Ground-state bootstrap of an anharmonic well in a magnetic field

A spinless particle of unit mass and charge moves in ℝ², with ħ = 1, in a uniform field B = 1 across the plane. H = ½(p − A)² + V, with A = ½B(−y, x) and
  V = 2x² + x⁴ − 0.5y² + 0.1y⁴ + 2x²y².
Bound the ground energy E₀ on both sides.

Bounds, including those on V and trial energies, are rounded outwards (lower ones down, upper ones up). Widths, growth factors and percentages come from the printed numbers, and keep two significant digits.

Expanded,
  H = 0.5p_x² + 0.5p_y² − 0.5xp_y + 0.5yp_x + x⁴ + 2x²y² + 0.1y⁴ + 2.125x² − 0.375y².
Means are averaged over the symmetries (x, y) → (−x, −y); y → −y with complex conjugation. The equations of motion are
  i[H, x] = p_x + 0.5y
  i[H, y] = p_y − 0.5x
  i[H, p_x] = 0.5p_y − 4x³ − 4xy² − 4.25x
  i[H, p_y] = −0.5p_x − 4x²y − 0.4y³ + 0.75y
and stationarity gives
  O = xy: ⟨xp_y⟩ + ⟨yp_x⟩ − 0.5⟨x²⟩ + 0.5⟨y²⟩ = 0
  O = xp_x: ⟨p_x²⟩ + 0.5⟨xp_y⟩ + 0.5⟨yp_x⟩ − 4⟨x⁴⟩ − 4⟨x²y²⟩ − 4.25⟨x²⟩ = 0
  O = yp_y: ⟨p_y²⟩ − 0.5⟨xp_y⟩ − 0.5⟨yp_x⟩ − 4⟨x²y²⟩ − 0.4⟨y⁴⟩ + 0.75⟨y²⟩ = 0
No operator lowers the ground energy, so ⟨O†[H, O]⟩ ≥ 0:
  O = x − iy: −⟨xp_y⟩ + ⟨yp_x⟩ + 0.5⟨x²⟩ + 0.5⟨y²⟩ + 1 ≥ 0
  O = p_x + ip_y: −0.5⟨p_x²⟩ − 0.5⟨p_y²⟩ + 4⟨x³p_y⟩ − 4⟨x²yp_x⟩ + 4⟨xy²p_y⟩ − 0.4⟨y³p_x⟩ + 4.25⟨xp_y⟩ + 0.75⟨yp_x⟩ + 8⟨x²⟩ + 2.6⟨y²⟩ + 1.75 ≥ 0
  O = p_x − ip_y: 0.5⟨p_x²⟩ + 0.5⟨p_y²⟩ − 4⟨x³p_y⟩ + 4⟨x²yp_x⟩ − 4⟨xy²p_y⟩ + 0.4⟨y³p_x⟩ − 4.25⟨xp_y⟩ − 0.75⟨yp_x⟩ + 8⟨x²⟩ + 2.6⟨y²⟩ + 1.75 ≥ 0
  O = p_x − ix: −⟨p_x²⟩ + 0.5⟨xp_y⟩ − 0.5⟨yp_x⟩ − 4⟨x⁴⟩ − 4⟨x²y²⟩ + 1.75⟨x²⟩ + 2⟨y²⟩ + 2.625 ≥ 0
  O = p_y − iy: −⟨p_y²⟩ + 0.5⟨xp_y⟩ − 0.5⟨yp_x⟩ − 4⟨x²y²⟩ − 0.4⟨y⁴⟩ + 2⟨x²⟩ + 1.35⟨y²⟩ + 0.125 ≥ 0
Products of x and p are Weyl-ordered.

The lowest Landau level and V ≥ −0.626, which a sum of squares proves, give E₀ ≥ −0.126. With mixed moments, H equals 0.8 + 1.374x²y² + Σ v†Gv, where the positive pivots of G's Gaussian elimination show that it is a sum of squares:
  v = (y², x², 1), G = [0.1, 0.313, −0.2635; 0.313, 1, −0.8275; −0.2635, −0.8275, 0.748], pivots ≈ 0.10, 0.020, 0.053
    v†Gv = x⁴ + 0.626x²y² + 0.1y⁴ − 1.655x² − 0.527y² + 0.748
  v = (p_y, ip_x, iy, x), G = [0.5, −0.161, −0.188, −0.25; −0.161, 0.5, 0.25, 1.36; −0.188, 0.25, 0.152, 0.634; −0.25, 1.36, 0.634, 3.78], pivots ≈ 0.50, 0.45, 0.0012, 0.0013
    v†Gv = 0.5p_x² + 0.5p_y² − 0.5xp_y + 0.5yp_x + 3.78x² + 0.152y² − 1.548
So E₀ ≥ 0.8.

By themselves, squares O†O with O above weight 2 add nothing, since their leading terms can't cancel. They count in the rows that impose both ⟨O†O⟩ ≥ 0 and ⟨O†[H, O]⟩ ≥ 0. The weights are 1 for x and y and 2 for each momentum. The table has the least and greatest ⟨H⟩ that the constraints allow, for all O up to a weight, from exactly checked semidefinite duals. The width between them is relative to E₀ − min V ≈ 2.03.

constraints | free moments | lower | upper | width | seconds
squares only | 9 | 0.85 | none | — | 0.02
both, weight 2 | 7 | 0.85 | 1.92 | 0.53 | 0.04
both, weight 3 | 15 | 1.4034 | 1.484 | 0.040 | 0.07
both, weight 4 | 24 | 1.408782 | 1.4103 | 7.5×10⁻⁴ | 0.2
both, weight 5 | 39 | 1.40886388 | 1.4088690 | 2.5×10⁻⁶ | 0.6
both, weight 6 | 55 | 1.40886418 | 1.40886421 | 1.5×10⁻⁸ | 2

A trial state with 46 oscillator states a mode gives E₀ ≤ 1.40886419. With constraints left out at weight 4, each bound's distance from the opposite end of the best interval, [1.40886418, 1.40886419], grows by the factor in brackets:

restriction | lower | upper
momenta appear in no product | 1.398 (×130) | 1.76 (×240)
no product of two momenta | 1.40837 (×6.0) | 1.4114 (×1.8)
no O above weight 2 mixes variables | 1.382 (×330) | 1.52 (×77)
⟨O†[H, O]⟩ ≥ 0 only to weight 3, stationarity kept | 1.4034 (×66) | 1.484 (×52)
⟨O†O⟩ only to weight 3 | 1.4058 (×37) | 1.439 (×21)

With ⟨H⟩ at most the trial state's energy, the constraints bound other means, beside uncertified values.

mean of | certified at weight 4 | an optimum with squares only
L = xp_y − yp_x | [0.2101, 0.2114] | 0.80
x² + y² | [0.9659, 0.9686] | 2.25
x² − y² | [−0.6390, −0.6362] | −1.90
(x² + y²)² | [1.9608, 1.9661] | 5.61

The trial states (x + iy)ᵐ exp(−(x² + y²)/4v) have energies
  m = 0: 0.25/v + 1.75v + 5.3v² ≤ 1.767 at v = 0.24
  m = 1: 0.5/v − 0.5 + 3.5v + 15.9v² ≤ 3.313 at v = 0.22
At B = 0, weight 4 and a trial state put the ground energy in [1.339505, 1.339580], so the diamagnetic shift is in [0.0692841, 0.0693592]. Keeping the zero-field state adds B²⟨x² + y²⟩/8 ≈ 0.1226, which is 77% above the shift's upper bound. In other fields, at weight 4:

B | E₀ | ⟨xp_y − yp_x⟩
0.5 | [1.3570, 1.3587] | [0.1035, 0.1055]
1.5 | [1.4925, 1.4938] | [0.3172, 0.3214]
2 | [1.60494, 1.60591] | [0.4307, 0.4355]